A quantum dot of eleven unit cubes in two layers

Layer 1:
A · · ·
B C D ·
E F G H

Layer 2:
· · · ·
· I J ·
· K · ·

Layers are stacked along z, with x to the right and y up the page. Bound the lowest eigenvalue λ of the continuum −∇² in the union of A to K, with ψ = 0 on its surface. How is the kinetic energy shared between the directions?

Bounds, including the ranges in percent, are rounded outwards (lower ones down, upper ones up). Gaps and those ranges come from the printed bounds.

Enlarging the dot lowers λ, so the enclosing 4×3×2 box gives λ ≥ π²(1/16 + 1/9 + 1/4) ≥ 4.180. The ball of the same volume 11, with a radius just under 1.3797, lies lower too (Faber–Krahn), so λ ≥ π²/1.3797² ≥ 5.184. Along a wall-to-wall chord of length ℓ, the kinetic energy is at least π²/ℓ² per unit probability. Summed over the axis-parallel chords through a point, 1/ℓ² is 1/16 + 1/4 + 1/4 = 9/16 in F; 1/9 + 1/4 + 1/4 = 11/18 in C and D; 1/4 + 1/4 + 1/4 = 3/4 in I; 1/16 + 1/9 + 1 = 169/144 in E; 1/9 + 1/9 + 1 = 11/9 in B; 1/16 + 1/4 + 1 = 21/16 in G; and no less in A, H, J and K. So λ ≥ 9π²/16 ≥ 5.551.

A plane section, which costs at least its own lowest level (certified separately), can replace two of the chords. Each cube then pays for its section and for the chord normal to it.

normal | sections and their lower bounds | a cheapest cube | λ ≥
x | CFIK 4.93; DGJ 9.58; ABE 10.96; H 19.73 | F: 4.93 + π²/16 | 5.54
y | BCDIJ 4.69; EFGHK 8.03; A 19.73 | B: 4.69 + π²/9 | 5.78
z | ABCDEFGH 3.41; IJK 9.58 | C: 3.41 + π²/4 | 5.87

The inscribed 3×2×1 box BCDEFG gives λ ≤ 49π²/36 ≤ 13.44. A better trial state mixes the normalized ground states of three boxes, each extended by zero: u₁ on BCDEFG (3×2×1, level 13.44), u₂ on CDIJ (2×1×2, level 14.81) and u₃ on CFIK (1×2×2, level 14.81). Where they overlap, (∫uᵢuⱼ, ∫∇uᵢ·∇uⱼ) is (0.291, 1.77) for u₁u₂; (0.429, 2.60) for u₁u₃; (0.360, 2.67) for u₂u₃. These are rounded to the safe side, and ψ = 5u₁ + 3u₂ + 4u₃ has ∫ψ² ≥ 84.53 and ∫|∇ψ|² ≤ 927.43, so λ ≤ 10.98.

Hersch's method gives each shared face its own number p, and adds p∫ψ² over that face to the energy on one side and −p∫ψ² on the other, which changes nothing in total. Each cube then separates into intervals with these Robin coefficients at their ends (∞ at walls), and λ is at least the lowest cube's level. The table gives each interval's two coefficients and its ground state, with rounded constants and coordinates measured within the cube, and adds up the exact levels, each rounded down.

cube | x ends: ground state | y | z | level ≥
A | (∞, ∞): sin(πx) | (−3.3, ∞): sinh(3.29(1−y)) | (∞, ∞): sin(πz) | 9.86 − 10.83 + 9.86 = 8.89
B | (∞, −1.7): sinh(1.55x) | (0, 3.3): cos(1.22y) | (∞, ∞): sin(πz) | −2.42 + 1.48 + 9.86 = 8.92
C | (1.7, 0.7): cos(1.37x − 0.89) | (0.3, ∞): sin(1.74(1−y)) | (∞, 0.9): sin(1.99z) | 1.86 + 3.03 + 3.97 = 8.86
D | (−0.7, ∞): sin(0.921(1−x)) | (0.9, ∞): sin(1.99(1−y)) | (∞, 0.9): sin(1.99z) | 0.84 + 3.97 + 3.97 = 8.78
E | (∞, −1.9): sinh(1.80x) | (∞, 0): sin(πy/2) | (∞, ∞): sin(πz) | −3.24 + 2.46 + 9.86 = 9.08
F | (1.9, 1.2): cos(1.55x − 0.89) | (∞, −0.3): sin(1.35y) | (∞, 1.4): sin(2.15z) | 2.39 + 1.82 + 4.61 = 8.82
G | (−1.2, 3.3): sinh(1.06(1−x) + 0.33) | (∞, −0.9): sin(0.542y) | (∞, ∞): sin(πz) | −1.13 + 0.29 + 9.86 = 9.02
H | (−3.3, ∞): sinh(3.29(1−x)) | (∞, ∞): sin(πy) | (∞, ∞): sin(πz) | −10.83 + 9.86 + 9.86 = 8.89
I | (∞, 1.4): sin(2.15x) | (0.9, ∞): sin(1.99(1−y)) | (−0.9, ∞): sin(0.542(1−z)) | 4.61 + 3.97 + 0.29 = 8.87
J | (−1.4, ∞): sinh(1.14(1−x)) | (∞, ∞): sin(πy) | (−0.9, ∞): sin(0.542(1−z)) | −1.31 + 9.86 + 0.29 = 8.84
K | (∞, ∞): sin(πx) | (∞, −0.9): sin(0.542y) | (−1.4, ∞): sinh(1.14(1−z)) | 9.86 + 0.29 − 1.31 = 8.84

Hence λ ≥ 8.78, set by D, which beats the planes' 5.87. Subdividing tightens this. Each row below uses the optimal p on its grid for the lower bound, and Rayleigh–Ritz with piecewise triquadratic functions for the upper one. Graded parts grow as 1:3:5 from both ends.

parts per side | numbers p | functions | lower | upper | gap/upper | time
1 | 14 | 29 | 8.87 | 10.01 | 11% | 7 ms
2 equal | 188 | 435 | 9.07 | 9.80 | 7.4% | 30 ms
4 equal | 1808 | 4487 | 9.35 | 9.71 | 3.7% | 0.3 s
4 graded | 1808 | 4487 | 9.44 | 9.69 | 2.6% | 0.3 s
6 graded | 6444 | 16379 | 9.54 | 9.67 | 1.3% | 2.8 s

Let T be the ground state's kinetic energy along one axis. Multiplying that term by t is the same as dividing lengths along the axis by √t, and the new level is at most 9.67 + (t − 1)T.

axis | t | lower | upper | hence
x | 0.64 | 8.40 | 8.60 | T ≤ 3.53
x | 1.44 | 10.40 | 10.66 | T ≥ 1.65
y | 0.64 | 8.26 | 8.48 | T ≤ 3.92
y | 1.44 | 10.70 | 10.96 | T ≥ 2.34
z | 0.64 | 7.83 | 8.01 | T ≤ 5.12
z | 1.44 | 11.02 | 11.29 | T ≥ 3.06

With 9.54 ≤ λ ≤ 9.67, T is 17% to 38% of λ along x (the best trial state has 26.3%), 24% to 42% of λ along y (the best trial state has 31.7%) and 31% to 54% of λ along z (the best trial state has 42.0%).